# Onsager's bound, improved by the squares of the random-phase approximation: one Si–S σ bond and two lone pairs of the molecule CS[SiH3]

The molecule CH₆SSi (SMILES CS[SiH3]). Bond lengths in Å: S–Si 2.14. We keep 6 electrons in 4 localized RHF/cc-pVDZ orbitals, and freeze the other 36. Filled in the mean field: 1 = sp(S), 2 = σ(S–Si), 3 = p(S). Empty: 4 = σ*(S–Si).

H = Σ h_pq E_pq + ½ Σ (pq|rs) (E_pq E_rs − δ_qr E_ps), where E_pq = a†_p↑ a_q↑ + a†_p↓ a_q↓. It is defined by these rounded integrals, in millihartree, with h_pq = h_qp and (pq|rs) = (qp|rs) = (rs|pq). Any others are zero.
h11 = −2730, h22 = −2707, h33 = −2399, h44 = −1658, h12 = −246, h14 = −62, h24 = −338
(11|11) = 573, (11|22) = 367, (11|33) = 440, (11|44) = 303, (22|22) = 570, (22|33) = 404, (22|44) = 401, (33|33) = 454, (33|44) = 311, (44|44) = 356
(12|12) = 20, (13|13) = 72, (14|14) = 28, (23|23) = 40, (24|24) = 76, (34|34) = 13
(11|12) = 10, (11|14) = −22, (11|24) = 88, (22|12) = 33, (22|14) = 45, (22|24) = 44, (33|12) = 25, (33|14) = 10, (33|24) = 75, (44|12) = 13, (44|14) = 27, (44|24) = 1
(12|14) = 19, (12|24) = 16, (13|23) = 29, (13|34) = 10, (14|24) = −3, (23|34) = 15

Proved bounds are rounded outwards, the gaps between them come from the printed numbers, and a number after “at most” is rounded up. Means, estimates and other approximate numbers below are rounded one at a time, so a list of them can miss its exact total in the last digit, and one that shows as zero may just be small. The bounds and gains that are used to compare choices come from unrounded coefficients, so a proof with rounded ones can differ from them. Choices that are combined are tuned again together, so their gains do not simply add.

The aim is to bound the lowest energy E of 6 electrons from below, by writing H as nonnegative operators plus a one-electron operator. Write E12 for E_pq with p = 1 and q = 2, n1 = E11, T12 = E12 + E21 and |A|² = A†A.

## The repulsion as a sum of squares

Measure the densities from their mean-field values: δn1 = n1 − 2, δn2 = n2 − 2, δn3 = n3 − 2 and δn4 = n4. Let X_pq be δn_p for p = q and T_pq for p < q, and W = ½ Σ (pq|rs) X_pq X_rs, summed over p ≤ q and r ≤ s. Then H − W = Σ h_pq E_pq + J − S. Here J is the mean field's Hartree potential less its Hartree energy, and S = ½ Σ (pr|rq) E_pq is the self-interaction:
J = −8038 + 2760 n1 + 2682 n2 + 2596 n3 + 2030 n4 + 136 T12 + 66 T14 + 414 T24
S = 346.5 n1 + 353 n2 + 289.5 n3 + 236.5 n4 + 34.5 T12 + 15.5 T14 + 39.5 T24

Completing the square in each X in turn (a Cholesky factorization) writes W as a sum of squares of Hermitian operators, whose weights are all positive: δn1 287, δn2 167, δn3 36, δn4 34, T12 7.9, T13 36, T14 1.6, T23 14, T24 12, T34 3.7. Dropping W, as Onsager did, leaves
H ≥ −8038 − 316.5 n1 − 378 n2 − 92.5 n3 + 135.5 n4 − 144.5 T12 − 11.5 T14 + 36.5 T24
A one-electron operator is least when the lowest eigenvectors of its matrix are filled with two electrons each. Its eigenvalues, rounded down, are −495.7, −202.6, −92.5 and 139.2, so E ≥ −8038 − 2·495.7 − 2·202.6 − 2·92.5 = −9619.6. Here and below, weights and slacks are shown rounded, but the weights' signs and the bounds on the eigenvalues were checked in exact arithmetic.

## A trial state

H is small enough to diagonalize numerically, so we use the ground state and its energy to choose a short trial state, allowing up to seven configurations and 26 determinants in all. For an upper bound, mix these configurations, where |2220⟩ means a†_1↑ a†_1↓ a†_2↑ a†_2↓ a†_3↑ a†_3↓ acting on the vacuum, and so on:
φ1 = |2220⟩
φ2 = |2022⟩
φ3 = |0222⟩
The determinant |2220⟩ has the energy −2·2730 − 2·2707 − 2·2399 + 573 + 570 + 454 + 4·367 + 4·440 + 4·404 − 2·20 − 2·72 − 2·40 = −9495. By the Slater–Condon rules, the lower triangle of ⟨φi|H + 9495|φj⟩ is
φ1: 0
φ2: 76, 1294
φ3: 28, 20, 1553
Take ψ = 50 φ1 − 3 φ2 − φ3. Then ⟨ψ|H + 9495|ψ⟩ = −12281 and ⟨ψ|ψ⟩ = 2510, so E ≤ −9495 − 12281/2510 ≤ −9499.8.

## Where the slack is

Dropping W treats every X as if it could stay at zero. But in |2220⟩ a transition density T_ia, from an orbital i to an emptier orbital a, has ⟨T_ia²⟩ = n_i − n_a, so the loss should be near ½ Σ (n_i − n_a)(ia|ia) = 28 + 76 + 13 = 117. The bounds are in fact about 119.8 apart, of which ⟨W⟩ in ψ is 108.1, and 11.6 is the one-electron operator's mean in ψ above its minimum. Rounding accounts for the remaining 0.1.

## Squares that nearly vanish on the ground state

The de-excitation E_ia gives zero on the mean-field state, so a square built around it wastes little. With a little T_ia added, w E_ia + c T_ia = (w + c) E_ia + c E_ai has the form of an annihilation operator of the random-phase approximation. For any C = Σ c_pq X_pq and w > 0,
|w E_ia + C|²/w = w E_ai E_ia + ½ (T_ia C + C T_ia) + C²/w + ½ [E_ai − E_ia, C].
The two middle terms come out of W. The commutator is a one-electron operator, by [E_pq, E_rs] = δ_qr E_ps − δ_ps E_rq. The first term has to be paid for by the gap between the two orbitals' levels, which are the coefficients of n_i and n_a in the bound on H above. The operator E_ai E_ia is at most 2, and vanishes if a is empty or i is full, so for any split w = u + v with u, v ≥ 0,
2u (2 − n_i) + 2v n_a − w E_ai E_ia ≥ 0.
Subtracting this from H raises level i by 2u and lowers level a by 2v. For an estimate take C = c T_ia alone. It uses up the term ½ K T_ia² of W, where K = (ia|ia), when c + c²/w = K/2, and its commutator c (n_a − n_i) then gains c for each electron that i has more than a. The levels meet when 2w + 2c reaches their gap Δ, which gives c = KΔ/(2K + 2Δ).

| excitation i → a | K | Δ | c | w | estimated gain |
| --- | --- | --- | --- | --- | --- |
| 1 → 4 | 28 | 452 | 13 | 213 | 26 |
| 2 → 4 | 76 | 513.5 | 33 | 224 | 66 |
| 3 → 4 | 13 | 228 | 6 | 108 | 12 |

Excitations that share an orbital have to share its distance from the Fermi level, so begin with the best set that share none, leaving out any that gains under a tenth as much as the largest. That is 2 → 4 alone, for an estimated gain of 66. Once T_ia² is used up, W can stay positive only if its other terms with T_ia go too. So each further X_pq enters C with about (ia|pq)/(1 + 2c/w), less whatever any other squares already take of that coupling. Since all the levels have to fit around one Fermi level, we take w and its split into u and v from a numerical optimization of every coefficient, and then tune them to suit this rule for C.

For 2 → 4 take u = 120 and v = 0:
480 − 240 n2 − 120 E42E24 ≥ 0
|120 E24 + C24|²/120 ≥ 0, with C24 = 30.2 T24 + 58 δn1 + 29 δn2 + 50 δn3 + δn4 + 11 T12 − 2 T14
½ [E42 − E24, C24] = −30.2 n2 + 30.2 n4 + T12 + 5.5 T14 + 14 T24

Subtract all these nonnegative operators from H. An exact Cholesky factorization confirms that what remains of W is still a sum of squares. Its terms in the T_ia² are roughly
14 T14² + 0.20 T24² + 6.5 T34²
Dropping it leaves
H ≥ −8518 − 316.5 n1 − 107.8 n2 − 92.5 n3 + 105.3 n4 − 145.5 T12 − 17 T14 + 22.5 T24
Its eigenvalues, rounded down, are −391.3, −92.5, −38.5 and 110.7, so E ≥ −8518 − 2·391.3 − 2·92.5 − 2·38.5 = −9562.6.

The lower bound is at most 62.8 below the upper bound. Evaluating each nonnegative part in ψ shows where that slack lies.

| part | slack |
| --- | --- |
| the bound on E42E24 | 0.9 |
| the square for 2 → 4 | 7.7 |
| what remains of W | 41.3 |
| the one-electron part | 12.9 |

## What to add next

- A square for another excitation takes its exchange integral out of W, but competes for the same gaps.
- The bound on E_ai E_ia is loose when both electrons have moved from i to a. Squares of pair operators can put that slack to use. A plain square leaves a loss of K − 2c = K²/(K + Δ), which is roughly twice the pair's true correlation energy, so they should win back about half of that.
- Any sum q of the δn is an integer, so q(q + 1) ≥ 0 and q(q − 1) ≥ 0. Subtracting a multiple of the first spends some of W to lower those orbitals' levels, and of the second to raise them, which can leave more room for u and v.
- A leftover term in T_ia lets the one-electron part mix i and a without paying any repulsion. Centring the squares on another density adds that density's potential, which can cancel the term.

With every coefficient optimized numerically, the inequalities used so far would give about −9560.3. The table has a selection of candidates. The last column is how much each candidate would add to that, optimized in the same way (computed, not proved).

| candidate | evidence | gain |
| --- | --- | --- |
| a square for 1 → 4 | what remains of W's T14² term is 27 in ψ, and level 4 is now 422 above level 1 | 33.6 |
| a square for 3 → 4 | what remains of W's T34² term is 13 in ψ, and level 4 is now 198 above level 3 | 14.5 |
| pair squares for 2 → 4 | ½ K²/(K + Δ) ≈ 4.9 | 6.9 |
| an upward shift of levels 2 and 4 | now at −108 and 105 | 0.4 |
| a downward shift of level 3 | now at −93 | 0.0 |
| new centres | T24 has the coefficient 23, and level 4 is now 213 above level 2 | 11.0 |

Go through the best candidates in order of gain, keeping each that still adds enough to those already kept, up to three now and two more in a second and last round. What counts as enough is set afresh in each round, from its best gain and the distance to the upper bound. Take a square for 1 → 4, a square for 3 → 4 and pair squares for 2 → 4, for a bound of about −9507.3. We also tried new centres on top of the first two, but the gain was only 1.4.

After that the others would add: an upward shift of levels 2 and 4, 0.9; a downward shift of level 3, 0.2; new centres, 0.8. None of these is much more than a tenth of the distance to the upper bound, so stop there.

## The improved proof

Start again from Onsager's form of H, with new weights and with operators D in place of the C. The weights are found as before, and the D follow the same rule as the C. With that rule and the rounding, the proof can fall short of the optimized bound.

With the pair operator P_p = a_p↓ a_p↑, the bound on E_ai E_ia still holds after subtracting 2u |P_i†|² + 2v |P_a|². Put in their place 2u |P_i† + t P_a†|² + 2v |P_a + t P_i|², which nearly vanish if −t is near the amplitude for moving the pair from i to a. Since 2 (P_a†P_i + P_i†P_a) = T_ia² − 2 E_ai E_ia + n_a − n_i, 2|P_i|² ≤ n_i and 2|P_a†|² ≤ 2 − n_a, that gives
2u (2 − n_i) + 2v n_a + ½ s (T_ia² + n_a − n_i) + u t² (2 − n_a) + v t² n_i − w E_ai E_ia ≥ 0,
where s = 2 (u + v) t and w = u + v + s. We round u t² and v t² up.

For 2 → 4 take u = 130, v = 0 and s = 32, so that t ≈ 0.12:
524 − 276 n2 + 14 n4 + 16 T24² − 162 E42E24 ≥ 0
|162 E24 + D24|²/162 ≥ 0, with D24 = 19.6 T24 + 71 δn1 + 36 δn2 + 61 δn3 + δn4 + 13 T12 − 1.5 T14
½ [E42 − E24, D24] = −19.6 n2 + 19.6 n4 + 0.75 T12 + 6.5 T14 + 17.5 T24

For 1 → 4 take u = 100 and v = 0:
400 − 200 n1 − 100 E41E14 ≥ 0
|100 E14 + D14|²/100 ≥ 0, with D14 = 12.4 T14 − 17 δn1 + 37 δn2 + 9 δn3 + 22 δn4 + 15 T12 − 0.9 T24
½ [E41 − E14, D14] = −12.4 n1 + 12.4 n4 + 0.45 T12 − 19.5 T14 + 7.5 T24

For 3 → 4 take u = 85 and v = 0:
340 − 170 n3 − 85 E43E34 ≥ 0
|85 E34 + D34|²/85 ≥ 0, with D34 = 6 T34 + 9 T13 + 13 T23
½ [E43 − E34, D34] = −6 n3 + 6 n4 + 4.5 T14 + 6.5 T24

Subtract all these nonnegative operators from H. An exact Cholesky factorization confirms that what remains of W is still a sum of squares. Its terms in the T_ia² are roughly
0.049 T14² + 0.021 T24² + 0.076 T34²
Dropping it leaves
H ≥ −9302 − 104.1 n1 − 82.4 n2 + 83.5 n3 + 83.5 n4 − 145.7 T12 − 3 T14 + 5 T24
Its eigenvalues, rounded down, are −239.4, 51.8, 83.5 and 84.5, so E ≥ −9302 − 2·239.4 + 2·51.8 + 2·83.5 = −9510.2.

The lower bound is at most 10.4 below the upper bound. Evaluating each nonnegative part in ψ shows where that slack lies.

| part | slack |
| --- | --- |
| the bound on E42E24 | 1.1 |
| the square for 2 → 4 | 1.1 |
| the bound on E41E14 | 0.1 |
| the square for 1 → 4 | 2.2 |
| the bound on E43E34 | 0.0 |
| the square for 3 → 4 | 0.9 |
| what remains of W | 1.5 |
| the one-electron part | 3.5 |

## Result

So −9510.2 ≤ E ≤ −9499.8 is proved for this Hamiltonian. The window is 10.4 millihartree wide, against the 4.8 by which the upper bound lies below the mean-field determinant. Diagonalizing in floating point gives E ≈ −9500.5, which isn't part of the proof.

# The same method for one Si–S σ bond and two lone pairs of the molecule CS[SiH3] with its S–Si bond stretched to 3.20 Å

The molecule CH₆SSi (SMILES CS[SiH3]), with its S–Si bond stretched from 2.14 to 3.20 Å. We keep 6 electrons in 4 localized RHF/cc-pVDZ orbitals, and freeze the other 36. Filled in the mean field: 1 = s(S), 2 = σ(S–Si), 3 = p(S). Empty: 4 = σ*(S–Si).

H = Σ h_pq E_pq + ½ Σ (pq|rs) (E_pq E_rs − δ_qr E_ps), where E_pq = a†_p↑ a_q↑ + a†_p↓ a_q↓. It is defined by these rounded integrals, in millihartree, with h_pq = h_qp and (pq|rs) = (qp|rs) = (rs|pq). Any others are zero.
h11 = −2753, h22 = −2062, h33 = −2280, h44 = −1491, h12 = −140, h14 = −35, h24 = −443
(11|11) = 561, (11|22) = 354, (11|33) = 459, (11|44) = 271, (22|22) = 381, (22|33) = 338, (22|44) = 308, (33|33) = 463, (33|44) = 257, (44|44) = 317
(12|12) = 47, (13|13) = 90, (14|14) = 32, (23|23) = 20, (24|24) = 91, (34|34) = 9
(11|12) = −10, (11|14) = −13, (11|24) = 122, (22|12) = 38, (22|14) = 26, (22|24) = 45, (33|12) = 11, (33|14) = 3, (33|24) = 102, (44|12) = 18, (44|14) = 17, (44|24) = −15
(12|14) = 38, (12|24) = 4, (13|23) = 12, (13|34) = 6, (14|24) = −3, (23|34) = 12

The aim is to bound the lowest energy E of 6 electrons from below, by writing H as nonnegative operators plus a one-electron operator.

## The repulsion as a sum of squares

Measure the densities from their mean-field values: δn1 = n1 − 2, δn2 = n2 − 2, δn3 = n3 − 2 and δn4 = n4. Then H − W = Σ h_pq E_pq + J − S.
J = −7414 + 2748 n1 + 2146 n2 + 2520 n3 + 1672 n4 + 78 T12 + 32 T14 + 538 T24
S = 365 n1 + 269.5 n2 + 291 n3 + 224.5 n4 + 18.5 T12 + 7 T14 + 40 T24

Completing the square in each X in turn (a Cholesky factorization) writes W as a sum of squares of Hermitian operators, whose weights are all positive: δn1 281, δn2 79, δn3 36, δn4 33, T12 15, T13 45, T14 0.26, T23 9.2, T24 11, T34 0.89. Dropping W, as Onsager did, leaves
H ≥ −7414 − 370 n1 − 185.5 n2 − 51 n3 − 43.5 n4 − 80.5 T12 − 10 T14 + 55 T24
Its eigenvalues, rounded down, are −400.5, −177.8, −51 and −20.8, so E ≥ −7414 − 2·400.5 − 2·177.8 − 2·51 = −8672.6.

## A trial state

H is small enough to diagonalize numerically, so we use the ground state and its energy to choose a short trial state, allowing up to seven configurations and 26 determinants in all. For an upper bound, mix these configurations, where |↑↓22⟩ means a†_1↑ a†_2↓ a†_3↑ a†_3↓ a†_4↑ a†_4↓ acting on the vacuum, and so on:
φ1 = |2220⟩
φ2 = |2022⟩
φ3 = |↑↓22⟩ − |↓↑22⟩
φ4 = |2↑2↓⟩ − |2↓2↑⟩
φ5 = |0222⟩
The determinant |2220⟩ has the energy −2·2753 − 2·2062 − 2·2280 + 561 + 381 + 463 + 4·354 + 4·459 + 4·338 − 2·47 − 2·90 − 2·20 = −8495. By the Slater–Condon rules, the lower triangle of ⟨φi|H + 8495|φj⟩ is
φ1: 0
φ2: 91, 474
φ3: 6, −202, 1696
φ4: 0, −120, 26, 574
φ5: 32, 47, −106, −76, 1362
Take ψ = 50 φ1 − 10 φ2 − φ3 − 2 φ4 − φ5. Then ⟨ψ|H + 8495|ψ⟩ = −50358 and ⟨ψ|ψ⟩ = 2611, so E ≤ −8495 − 50358/2611 ≤ −8514.2.

## Where the slack is

Dropping W treats every X as if it could stay at zero. But in |2220⟩ a transition density T_ia, from an orbital i to an emptier orbital a, has ⟨T_ia²⟩ = n_i − n_a, so the loss should be near ½ Σ (n_i − n_a)(ia|ia) = 32 + 91 + 9 = 132. The bounds are in fact about 158.4 apart, of which ⟨W⟩ in ψ is 108.9, and 49.5 is the one-electron operator's mean in ψ above its minimum.

## Squares that nearly vanish on the ground state

| excitation i → a | K | Δ | c | w | estimated gain |
| --- | --- | --- | --- | --- | --- |
| 1 → 4 | 32 | 326.5 | 14.6 | 149 | 29 |
| 2 → 4 | 91 | 142 | 27.7 | 43 | 55 |
| 3 → 4 | 9 | 7.5 | 2 | 2 | 4 |

Excitations that share an orbital have to share its distance from the Fermi level, so begin with the best set that share none, leaving out any that gains under a tenth as much as the largest. That is 2 → 4 alone, for an estimated gain of 55. Once T_ia² is used up, W can stay positive only if its other terms with T_ia go too. So each further X_pq enters C with about (ia|pq)/(1 + 2c/w), less whatever any other squares already take of that coupling.

For 2 → 4 take u = 14 and v = 0:
56 − 28 n2 − 14 E42E24 ≥ 0
|14 E24 + C24|²/14 ≥ 0, with C24 = 19 T24 + 33 δn1 + 12 δn2 + 27 δn3 − 4 δn4 + T12 − T14
½ [E42 − E24, C24] = −19 n2 + 19 n4 + 0.5 T12 + 0.5 T14 + 8 T24

Subtract all these nonnegative operators from H. An exact Cholesky factorization confirms that what remains of W is still a sum of squares. Its terms in the T_ia² are roughly
16 T14² + 0.71 T24² + 4.5 T34²
Dropping it leaves
H ≥ −7470 − 370 n1 − 138.5 n2 − 51 n3 − 62.5 n4 − 81 T12 − 10.5 T14 + 47 T24
Its eigenvalues, rounded down, are −395.6, −142, −51 and −33.5, so E ≥ −7470 − 2·395.6 − 2·142 − 2·51 = −8647.2.

The lower bound is at most 133.0 below the upper bound.

| part | slack |
| --- | --- |
| the bound on E42E24 | 1.1 |
| the square for 2 → 4 | 25.5 |
| what remains of W | 48.6 |
| the one-electron part | 57.7 |
| rounding of the total and of the rows above | 0.1 |

## What to add next

With every coefficient optimized numerically, the inequalities used so far would give about −8644.3. The table has a selection of candidates. The last column is how much each candidate would add to that, optimized in the same way (computed, not proved).

| candidate | evidence | gain |
| --- | --- | --- |
| a square for 1 → 4 | what remains of W's T14² term is 29 in ψ, and level 4 is now 308 above level 1 | 32.3 |
| a square for 3 → 4 | what remains of W's T34² term is 9 in ψ, and level 4 is now 12 below level 3 | 8.9 |
| pair squares for 2 → 4 | ½ K²/(K + Δ) ≈ 17.8 | 11.5 |
| an upward shift of levels 2 and 4 | now at −139 and −63 | 1.3 |
| a downward shift of level 3 | now at −51 | 0.0 |
| new centres | T24 has the coefficient 47, and level 4 is now 76 above level 2 | 65.6 |

Take new centres and a square for 1 → 4, for a bound of about −8553.6.

After that the others would add: a square for 3 → 4, 5.1; pair squares for 2 → 4, 8.7; an upward shift of levels 2 and 4, 1.0; a downward shift of level 3, 0.0.

Take pair squares for 2 → 4 and a square for 3 → 4 as well, for a bound of about −8540.5.

## The improved proof

Start again from Onsager's form of H, with new weights and with operators D in place of the C.

For 2 → 4 take u = 28, v = 0 and s = 19, so that t ≈ 0.34:
118.6 − 65.5 n2 + 6.2 n4 + 9.5 T24² − 47 E42E24 ≥ 0
|47 E24 + D24|²/47 ≥ 0, with D24 = 23.8 T24 + 60 δn1 + 23 δn2 + 51 δn3 − 7 δn4 + 2 T12 − 0.8 T14
½ [E42 − E24, D24] = −23.8 n2 + 23.8 n4 + 0.4 T12 + T14 + 15 T24

For 1 → 4 take u = 58 and v = 0:
232 − 116 n1 − 58 E41E14 ≥ 0
|58 E14 + D14|²/58 ≥ 0, with D14 = 13 T14 − 8 δn1 + 18 δn2 + 3 δn3 + 12 δn4 + 26 T12 − T24
½ [E41 − E14, D14] = −13 n1 + 13 n4 + 0.5 T12 − 10 T14 + 13 T24

For 3 → 4 take u = 4 and v = 0:
16 − 8 n3 − 4 E43E34 ≥ 0
|4 E34 + D34|²/4 ≥ 0, with D34 = 2.6 T34 + 3 T13 + 5 T23
½ [E43 − E34, D34] = −2.6 n3 + 2.6 n4 + 1.5 T14 + 2.5 T24

To recentre, replace each X by X − x in the D and in what remains of W, and each E_ia in its square by E_ia − x_ia/2. These squares stay nonnegative, and the commutators don't change. The x are tuned numerically along with the weights, and x_ia tends to have the opposite sign to the leftover coefficient of T_ia:
−0.02 for δn1, −0.18 for δn2, −0.12 for δn3, 0.34 for δn4, 0.16 for T12, −0.02 for T14, 0.04 for T24
The old squares minus the new ones is linear in the X, and joins the one-electron part. It is Σ (pq|rs) x_pq (X_rs − ½ x_rs) + ½ Σ (w − 2s) x_ia (T_ia − ½ x_ia). That comes to
136.1936 − 34.34 n1 − 4.14 n2 − 32.42 n3 + 18.02 n4 + 5.08 T12 + 5.74 T14 − 23.36 T24

Subtract all these nonnegative operators from H. An exact Cholesky factorization confirms that what remains of W is still a sum of squares. Its terms in the T_ia² are roughly
0.073 T14² + 0.13 T24² + 0.21 T34²
Dropping it leaves
H ≥ −7644.4064 − 275.34 n1 − 100.34 n2 − 72.82 n3 − 71.08 n4 − 76.32 T12 + 3.24 T14 + 1.14 T24
Its eigenvalues, rounded down, are −304, −72.9, −71.8 and −71.1, so E ≥ −7644.4064 − 2·304 − 2·72.9 − 2·71.8 = −8541.8064.

The lower bound is at most 27.7 below the upper bound.

| part | slack |
| --- | --- |
| the bound on E42E24 | 1.2 |
| the square for 2 → 4 | 6.5 |
| the bound on E41E14 | 0.1 |
| the square for 1 → 4 | 6.6 |
| the bound on E43E34 | 0.0 |
| the square for 3 → 4 | 4.1 |
| what remains of W | 7.4 |
| the one-electron part | 1.6 |
| rounding of the total and of the rows above | 0.2 |

## Result

So, rounding outwards, −8541.9 ≤ E ≤ −8514.2 is proved for this Hamiltonian. The window is 27.7 millihartree wide, against the 19.2 by which the upper bound lies below the mean-field determinant. Diagonalizing in floating point gives E ≈ −8514.7, which isn't part of the proof.